An electron in a disc with a magnetic field and a flux line: hypervirial bounds

In effective atomic units, H = ½(−i∇ + A)² acts in the 2D continuum region r < 3, with ψ = 0 at r = 3. The vector potential A_φ = 0.125r + 0.5/r describes a uniform field B = 0.25 and a line of 0.5 flux quanta at the centre. States go as e^(imφ). The wave function is regular at r = 0. Use moments of the density to locate E, the lowest level with m = −2, and its force on the wall at r = R = 3, meaning −∂E/∂R at fixed potential. Levels are counted within that sector.

Bounds, including intermediate ones, are rounded outwards (lower ones down, upper ones up), and the e at which the search starts is rounded down. Gaps come from the printed numbers.

Here ½(m/r + A_φ)² = 1.125/r² − 0.1875 + 0.0078125r², so the kinetic energy has angular momentum 3/2. With r = 3x and e = 18E, u = √r × (radial function) obeys −u″ + Qu = eu, where Q = 2/x² − 27/8 + (81/64)x². Let ∫u² dx = 1 and w = u′(1)². For g(0) = 0, the commutator with g∂ + ∂g gives ⟨Dg⟩ = g(1)w, where Dg = ½g‴ + 2(e − Q)g′ − Q′g. So
  g = x: w = 2e + 27/4 − (81/16)⟨x²⟩
  g = x²: w = 4e⟨x⟩ − 4⟨1/x⟩ + (27/2)⟨x⟩ − (243/32)⟨x³⟩
  g = x³: w = 6e⟨x²⟩ − 5 + (81/4)⟨x²⟩ − (81/8)⟨x⁴⟩
  g = x⁴: w = 8e⟨x³⟩ + 27⟨x³⟩ − (405/32)⟨x⁵⟩
  g = x⁵: w = 10e⟨x⁴⟩ + 14⟨x²⟩ + (135/4)⟨x⁴⟩ − (243/16)⟨x⁶⟩
  g = x⁶: w = 12e⟨x⁵⟩ + 40⟨x³⟩ + (81/2)⟨x⁵⟩ − (567/32)⟨x⁷⟩
  g = x⁷: w = 14e⟨x⁶⟩ + 81⟨x⁴⟩ + (189/4)⟨x⁶⟩ − (81/4)⟨x⁸⟩
  g = x⁸: w = 16e⟨x⁷⟩ + 140⟨x⁵⟩ + 54⟨x⁷⟩ − (729/32)⟨x⁹⟩
If Dg > 0 inside and g(1) ≤ 0, the two sides have opposite signs, so no level has that e. Dg is linear in e, so checking two energies excludes all between. The windows below are placed knowing the levels, from local-energy bounds.

Since −0.1875 + 0.0078125r² ≥ −0.1875, and the lowest level without it is at least 1.121, E ≥ 0.9335. The search therefore starts at e = 16.

g = 2x − 2x² + 120x⁴ − 564x⁵ + 934x⁶ − 663x⁷ + 173x⁸ has g(1) = 0 and
  x·Dg = e(4x − 8x² + 960x⁴ − 5640x⁵ + 11208x⁶ − 9282x⁷ + 2768x⁸) + 8 + (27/2)x − 27x² − (63249/8)x³ + (649843/16)x⁴ − 72738x⁵ + (242113/4)x⁶ − 22761x⁷ − (115317/16)x⁸ + (53703/4)x⁹ − (126117/32)x¹⁰.
At e = 16 that is 8 + (155/2)x − 155x² − (63249/8)x³ + (895603/16)x⁴ − 162978x⁵ + (959425/4)x⁶ − 171273x⁷ + (593291/16)x⁸ + (53703/4)x⁹ − (126117/32)x¹⁰, which stays above 1.1 on 0 < x < 1, coming closest near x = 0.33.
At e = 16.5 that is 8 + (159/2)x − 159x² − (63249/8)x³ + (903283/16)x⁴ − 165798x⁵ + (981841/4)x⁶ − 175914x⁷ + (615435/16)x⁸ + (53703/4)x⁹ − (126117/32)x¹⁰, which stays above 0.057 on 0 < x < 1, coming closest near x = 0.58.
This excludes 16 ≤ e ≤ 16.5.

g = x − 2x² + 21x³ − 370x⁴ + 1412x⁵ − 2194x⁶ + 1532x⁷ − 400x⁸ has g(1) = 0 and
  x·Dg = e(2x − 8x² + 126x³ − 2960x⁴ + 14120x⁵ − 26328x⁶ + 21448x⁷ − 6400x⁸) + 8 − (393/4)x − 27x² + (323011/16)x³ − (1563757/16)x⁴ + (1372275/8)x⁵ − (2242787/16)x⁶ + (203769/4)x⁷ + (276399/16)x⁸ − 31023x⁹ + (18225/2)x¹⁰.
At e = 27 that is 8 − (177/4)x − 243x² + (377443/16)x³ − (2842477/16)x⁴ + (4422195/8)x⁵ − (13616483/16)x⁶ + (2520153/4)x⁷ − (2488401/16)x⁸ − 31023x⁹ + (18225/2)x¹⁰, which stays above 1.8 on 0 < x < 1, coming closest near x = 0.72.
At e = 35 that is 8 − (113/4)x − 307x² + (393571/16)x³ − (3221357/16)x⁴ + (5325875/8)x⁵ − (16986467/16)x⁶ + (3206489/4)x⁷ − (3307601/16)x⁸ − 31023x⁹ + (18225/2)x¹⁰, which stays above 2.1 on 0 < x < 1, coming closest near x = 0.80.
This excludes 27 ≤ e ≤ 35.

Local-energy bounds show that the lowest level is the only one between e = 16.5 and 27, with the next Δ ≈ 39.5 higher. For each degree of g, linear programs extend chains of excluded windows inwards from those two values until the steps become small, each aimed part of the way to the known level and checked exactly. On what is left, any g with g(1) = 1 puts w between the extremes of Dg.
degree | new windows | e ≥ | e ≤ | gap/Δ | w ≥ | w ≤ | seconds
4 | 0 | 16 | 27 | 0.28 | 37 | 59 | 0.06
6 | 0 | 16 | 27 | 0.28 | 37 | 59 | 0.09
8 | 11 | 16.94 | 17.81 | 0.022 | 38.7 | 40.5 | 0.3
10 | 11 | 17.260 | 17.314 | 0.0014 | 39.38 | 39.49 | 0.4
12 | 13 | 17.2874 | 17.2898 | 6.1e-5 | 39.4389 | 39.4435 | 0.6
The best of these give 0.96041 ≤ E ≤ 0.96055, and the force w/(2R³) = w/54 lies between 0.730350 and 0.730436.

The eigenfunction has e ≈ 17.29, ⟨x⟩ ≈ 0.5899 and ⟨x²⟩ ≈ 0.3725 (uncertified), so the first relation reads w ≈ 34.58 + 6.75 − 1.89 ≈ 39.4.